Gap of a valence-bond solid of spin 2

An infinite chain repeats the sites A, B, of spins 2, 2. H = Σhᵢ has P(3) + P(4) on AB and 3P(3) + 2P(4) on BA, where P(J) projects two neighbours on total spin J. Bound the bulk gap Δ.

All bounds are rounded outwards (lower ones down, upper ones up). The percentage width comes from the printed bounds, as does the percentage after “at least”, which is rounded down.

The ground state Ω has n = 2, 2 spin-½ singlets on AB, BA, which caps J at 2, 2, and is unique by the AKLT argument. With x = Sᵢ·Sᵢ₊₁:
AB: J = 0, 1, 2, 3, 4 has x = −6, −5, −3, 0, 4, so h = −(x + 6)(x + 5)(x + 3)(3x − 14)/1260
BA: J = 0, 1, 2, 3, 4 has x = −6, −5, −3, 0, 4, so h = −(x + 6)(x + 5)(x + 3)(19x − 84)/2520

Upper bounds. The single mode ΣuᵢSᵢᶻΩ is orthogonal to Ω. Sᵢᶻ raises a bond's total spin J by at most 1, so the bond costs K|uᵢ − uᵢ₊₁|², with K the product of the top J's probability, the mean squared matrix element and the first penalty. Correlations are ⟨SᵢᶻSⱼᶻ⟩ = (Sᵢ+1)(Sⱼ+1)/3 times −n/(n+2) for each bond between.
bond | J: probability | squared element | K | −n/(n+2)
AB | 0: 1/5, 1: 9/20, 2: 7/20 | 2 → 3: 4/5 | 7/25 | −1/2
BA | 0: 1/5, 1: 9/20, 2: 7/20 | 2 → 3: 4/5 | 21/25 | −1/2
For uᵢ = (−1)ⁱ a cell has energy 112/25 and squared norm 16, so Δ ≤ 7/25. Optimizing a plane wave that alters Ω's matrix-product tensors on 1, 2, 3 sites (12, 56, 244 parameters, 0.3 s) gives Δ ≤ 0.204, 0.162, 0.158 at a phase per cell of 0. On 2 sites, waves with Sᶻ = 0, 1, 2 give 0.162, 0.162, 0.416.

On three sites the penalized spins of the two bonds overlap by 6j symbols. The lowest sectors of h₁ + h₂ with several states in which both bonds can be penalized:
sites | total spin | bond spins | overlaps | least nonzero level
ABA | 1 | 3 × 3 | [[1/5]] | 25E² − 100E + 72 = 0, E = (10 − 2√7)/5
ABA | 2 | 3,4 × 3,4 | [[1/2,3√7/70], [3√7/70,1/70]] | 30625E⁴ − 214375E³ + 495675E² − 444975E + 133056 = 0, E = 0.6459
ABA | 3 | 3,4 × 3,4 | [[7/10,√21/14], [√21/14,1/14]] | 2450E⁴ − 17150E³ + 36711E² − 26283E + 4320 = 0, E = 0.2313
ABA | 4 | 3,4 × 3,4 | [[1/2,√77/14], [√77/14,3/14]] | 98E³ − 686E² + 1391E − 755 = 0, E = 0.8689
ABA | 5 | 3,4 × 3,4 | [[−1/2,√3/2], [√3/2,1/2]] | 3
BAB has the same least levels as ABA.
Over all sectors, listed or not, the nonzero levels are at least 0.2312 on ABA and BAB. As H² ≥ Σ(hᵢ + hᵢ₊₁)² − Σhᵢ², and h² is at most its largest weight times h, H² ≥ γH holds with γ, set by BA, equal to 0.2312 + 0.2312 − 3, which is not positive.

Lower bounds. Let εₘ be the least nonzero level of m consecutive terms with open ends. Terms more than 1 apart commute, so their products are ≥ 0, and ‖h‖ ≤ 3. Squaring the block and adding its translates, as Knabe did, then gives Δ ≥ (mεₘ − 3)/(m − 1), which no length below makes positive. More flexibly, a semidefinite program makes Σᵢⱼhᵢhⱼ/(m − |i − j|) − γΣhᵢ/m + Y⊗1 − 1⊗Y ≥ 0 on the block, where Y acts on the excited states of m − 1 terms, within each total spin. Over all translates Y cancels and only distant products are missing, so H² ≥ γH and Δ ≥ γ.
m | largest matrix | εₘ ≥ | its total spin and sites | unknowns in Y | γ | seconds
2 | 5 | 0.2312 | 3, ABA | 4 | fails (≈ −1.1) | 0.04
3 | 17 | 0.2024 | 2, BABA | 66 | fails (≈ −0.029) | 0.2
4 | 70 | 0.1955 | 3, ABABA | 1104 | 0.139 | 1
5 | 295 | 0.1903 | 2, BABABA | – | not run | 0.5

What mattered at m = 4. Each version of that inequality is limited by a worst block state (uncertified), whose products at distance 0, 1, … add up to about the best γ, in units of its energy. With Y = 0 it has 17, 33, 33, 17% of its energy on successive terms (averaged over degenerate states), whereas Y forces equal shares, on average over where the block starts.
version | % of its energy in the leading parts of h | products by distance | γ
Y = 0 | AB(3): 66, BA(3): 25, AB(4): 6, BA(4): 3 | 1.526, −1.895, 0.227, 0.005 | none
no products beyond distance 1 | AB(3): 60, BA(3): 25, AB(4): 11, BA(4): 4 | 1.545, −1.871 | none
full | AB(3): 71, BA(3): 22, AB(4): 5, BA(4): 2 | 1.461, −1.550, 0.221, 0.007 | 0.139

So 0.139 ≤ Δ ≤ 0.158, a width of 12% of the upper bound. The bound from the best explicit u above is too high by at least 77%.